The magnetization curve of the spin-½ Heisenberg chain of linked triangles

Each cell n ∈ ℤ has spins aₙ, bₙ and cₙ of length ½ (ħ = 1), and

H = H₀ − h Sᶻ_total, with H₀ = Σₙ [aₙ·bₙ + bₙ·cₙ + aₙ·cₙ − cₙ·aₙ₊₁].

Bound M, the ground state's Sᶻ per cell, for h ≥ 0.

Bounds on energies, M and h are rounded outwards (lower ones down, upper ones up). Widths come from the printed bounds.

Let e(h) be the ground-state energy per cell. At h = 1.2, the translates of

K = a₂·b₂ + b₂·c₂ + a₂·c₂ − 0.5 c₁·a₂ − 0.5 c₂·a₃ − 1.25 aᶻ₂ + 0.05 aᶻ₃ − 1.2 bᶻ₂ − 1.2 cᶻ₂

add up to H. The lowest sectors of K begin at −1.417 for total Sᶻ = −½ (10 states), −1.5692 for ½ (10), −1.558 for 3/2 (5) and −1.3 for 5/2 (1). So e(1.2) ≥ −1.570.

Below, L ≤ e comes in the same way from clusters of up to ten spins, with the best added operator that cancels between translates. These are separate certificates, which are not printed, and L(1.2) = −1.5229 improves on the bound from K. A matrix-product state with ⟨H₀⟩ ≤ ε and magnetization m (both rounded safely) gives e ≤ U = ε − hm, rounded up. Reversing all spins shows that M ≥ 0 for h > 0. A ground state at h is a trial state at h′, so (h′ − h)M ≤ U(h) − L(h′), and the best h′ on each side gives the last column. A cluster certificate proves M = 1.5 for h > 1.501.

h | ε | m | U | L | proved M
0 | −0.9593 | 0 | −0.9593 | −0.9678 | within ±0.32
0.2 | −0.921 | 0.5 | −1.021 | −1.0229 | 0.26 to 0.51
0.4 | −0.921 | 0.5 | −1.121 | −1.1229 | 0.490 to 0.503
0.6 | −0.921 | 0.5 | −1.221 | −1.2229 | 0.4952 to 0.5032
0.8 | −0.921 | 0.5 | −1.321 | −1.3229 | 0.4968 to 0.5048
1 | −0.921 | 0.5 | −1.421 | −1.4229 | 0.497 to 0.510
1.2 | −0.921 | 0.5 | −1.521 | −1.5229 | 0.49 to 0.67
1.4 | −0.35 | 0.9291 | −1.6507 | −1.6549 | 0.63 to 1.25
1.6 | 0.5 | 1.5 | −1.9 | −1.9 | 1.5

The trial energy −0.921 − 0.5h exceeds L(0.2) by at most 0.0019 and L(1.2) by at most 0.0019, so 0.5 − 0.0019/(h − 0.2) ≤ M ≤ 0.5 + 0.0019/(1.2 − h) in between. For 0.45 ≤ h ≤ 0.95, this keeps M within 0.492 to 0.508, where 1/2 is 1/3 of saturation. The trial state at h = 0.2 has, averaged over n, ⟨aᶻₙ⟩ = 0.309, ⟨bᶻₙ⟩ = −0.119, ⟨cᶻₙ⟩ = 0.309, ⟨aₙ·bₙ⟩ = −0.429, ⟨bₙ·cₙ⟩ = −0.429, ⟨aₙ·cₙ⟩ = 0.134 and ⟨cₙ·aₙ₊₁⟩ = 0.198.

At h = 0.8, the rows 0.2 and 1.2 give (−1.0229 + 1.321)/0.6 ≤ M ≤ (−1.321 + 1.5229)/0.4. That interval depends on the cluster (a run of sites in the order a₁, b₁, c₁, a₂, …) as follows. The row c₁…a₃ beats the −1.570 of K on the same cluster, because K has only simple weights and no other added operator.

best of up to three clusters of each length, by the sum of both L | L(0.2) | L(1.2) | M(0.8) | width, as a part of saturation | time
a₁…a₂ | −1.075 | −1.568 | 0.41 to 0.62 | 14% | 0.08 s
c₁…a₃ | −1.049 | −1.545 | 0.45 to 0.56 | 7.3% | 0.1 s
b₁…a₃ | −1.038 | −1.536 | 0.471 to 0.538 | 4.5% | 0.2 s
a₁…a₃ | −1.0278 | −1.5271 | 0.488 to 0.516 | 1.9% | 0.3 s
a₁…b₃ | −1.0259 | −1.5253 | 0.491 to 0.511 | 1.3% | 0.7 s
b₁…a₄ | −1.0235 | −1.5233 | 0.4958 to 0.5058 | 0.67% | 2 s
first table (up to 10 spins) | −1.0229 | −1.5229 | 0.4968 to 0.5048 | 0.53% | 13 s

The rounded table can't prove an exactly flat plateau, but it limits how wide one can be. A state of magnetization M has ⟨H₀⟩ ≥ L + hM for every row of the first table. To be a ground state it must lie at or below every trial energy, which is possible only between the fields listed here for chosen values of M, and in any case not beyond the saturation bound 1.501.

M | ⟨H₀⟩ ≥ | lowest h | highest h
0 | −0.9678 | 0 | (−0.921 + 0.9678)/0.5 ≤ 0.10
1/2 | −0.9229 | (−0.9229 + 0.9593)/0.5 ≥ 0.07 | (−0.35 + 0.9229)/(0.9291 − 0.5) ≤ 1.34
1 | −0.2549 | (−0.2549 + 0.35)/(1 − 0.9291) ≥ 1.34 | (0.5 + 0.2549)/(1.5 − 1) ≤ 1.51